The order of the low levels of LiHeH⁴⁺ (isosceles triangle with apex angle 90°, R = 1.25 bohr)

Two electrons move in the continuum around fixed nuclei: He and H are each a distance R from Li, at an angle of 90°, where R = 1.25. In atomic units Ĥ = h₁ + h₂ + 1/r₁₂, with h = −∇²/2 − 2/r_He − 3/r_Li − 1/r_H. Energies omit the nuclear repulsion, 3/1.25 + 6/1.25 + 2/1.768 ≈ 8.331. The point group is Cs, with He at (0.86, 0, 0), Li at (−0.35, −0.30, 0) and H at (−0.66, 0.91, 0). Levels are numbered 1¹A′, 2¹A′, … in each sector. How much of their order can be proved?

Bounds are rounded outwards (lower ones down, upper ones up). Gaps come from the printed numbers.

The states of h below −1.33 are counted by the eigenvalues above 1 of its Birman–Schwinger kernel. Expanding that in 1518 Sturmians, with a bound on the rest, shows that eigenvalue number 15 is at most 0.966, so there are only 14: 10×a′ + 4×a″. Gaussian orbitals |i⟩ approximate those, and 6×a′ + 3×a″ more allow for correlation. Bounds on their residuals prove h ≥ Σ eᵢ|i⟩⟨i| − 1.33(1 − P), where P projects on all 23. These are the main ones used below, with their radius about the centre of charge, their mean inverse distance from each kind of centre (which shows where they sit) and their e:

orbital | √⟨r²⟩ | ⟨1/r_He⟩ | ⟨1/r_Li⟩ | ⟨1/r_H⟩ | e
1a′ | 0.703 | 0.90 | 2.89 | 0.81 | −6.978
2a′ | 1.06 | 2.10 | 1.08 | 0.61 | −4.627
3a′ | 1.29 | 0.69 | 0.96 | 1.39 | −3.501
1a″ | 1.35 | 0.75 | 0.93 | 0.66 | −3.046
4a′ | 1.8 | 0.58 | 0.90 | 0.59 | −2.635

Without repulsion a configuration has its bare energy, the sum of its e. A state with an electron outside P is only known to lie above −6.978 − 1.33 = −8.308, a ceiling on every bound from these orbitals. Bazley's projection restores part of the repulsion: by Cauchy–Schwarz, 1/r₁₂ is at least the operator that is (Q r₁₂ Q)⁻¹ on a set Q of configurations and 0 elsewhere, so that replacement lowers every level. Here Q holds all 529 products, and the true Ĥ in the same space gives upper bounds (14 s). Each gap is relative to the level's distance below the one-electron ion at −6.977.

level | leading configuration (uncertified) | its bare energy | lower | upper | gap
1¹A′ | (1a′)² 95% | −6.978 − 6.978 = −13.956 | −12.440 | −12.315 | 2.3%
1³A′ | 1a′ 2a′ over 99% | −6.978 − 4.627 = −11.605 | −10.827 | −10.813 | 0.36%
2¹A′ | 1a′ 2a′ 94% | −6.978 − 4.627 = −11.605 | −10.588 | −10.511 | 2.2%
2³A′ | 1a′ 3a′ 98% | −6.978 − 3.501 = −10.479 | −9.718 | −9.700 | 0.66%
3¹A′ | 1a′ 3a′ 95% | −6.978 − 3.501 = −10.479 | −9.602 | −9.552 | 1.9%
1³A″ | 1a′ 1a″ 97% | −6.978 − 3.046 = −10.024 | −9.268 | −9.250 | 0.79%
1¹A″ | 1a′ 1a″ 94% | −6.978 − 3.046 = −10.024 | −9.181 | −9.142 | 1.8%
3³A′ | 1a′ 4a′ 96% | −6.978 − 2.635 = −9.613 | −8.953 | −8.938 | 0.76%
4¹A′ | 1a′ 4a′ 91% | −6.978 − 2.635 = −9.613 | −8.875 | −8.833 | 2.3%

The same calculation puts every other level at −8.557 or above, so exactly 5·1 + 4·3 = 17 states lie lower, counting each level's spin and spatial degeneracy. The proved order is 1¹A′ < 1³A′ < 2¹A′ < 2³A′ < 3¹A′ < 1³A″ < 1¹A″ < 3³A′ < 4¹A′.

Separate Temple–Lehmann bounds with correlated Gaussians narrow 1¹A′ to [−12.3249415, −12.3248757], 1³A′ to [−10.814545, −10.814363] and 1³A″ to [−9.253836, −9.253162].

Where one configuration makes up at least half of both a triplet and a singlet of the same symmetry, the best of these enclosures test Hund's rule. The means are those of the pure configuration in each spin:

configuration | levels | ⟨r₁₂⟩ | ⟨1/r₁₂⟩ | singlet − triplet | lower level
1a′ 2a′ | 1³A′, 2¹A′ | 1.40, 1.21 | 0.808, 1.13 | [0.226363, 0.303545] | triplet
1a′ 3a′ | 2³A′, 3¹A′ | 1.44, 1.31 | 0.806, 0.995 | [0.098, 0.166] | triplet
1a′ 1a″ | 1³A″, 1¹A″ | 1.45, 1.32 | 0.812, 0.977 | [0.072162, 0.111836] | triplet
1a′ 4a′ | 3³A′, 4¹A′ | 1.66, 1.60 | 0.709, 0.865 | [0.063, 0.120] | triplet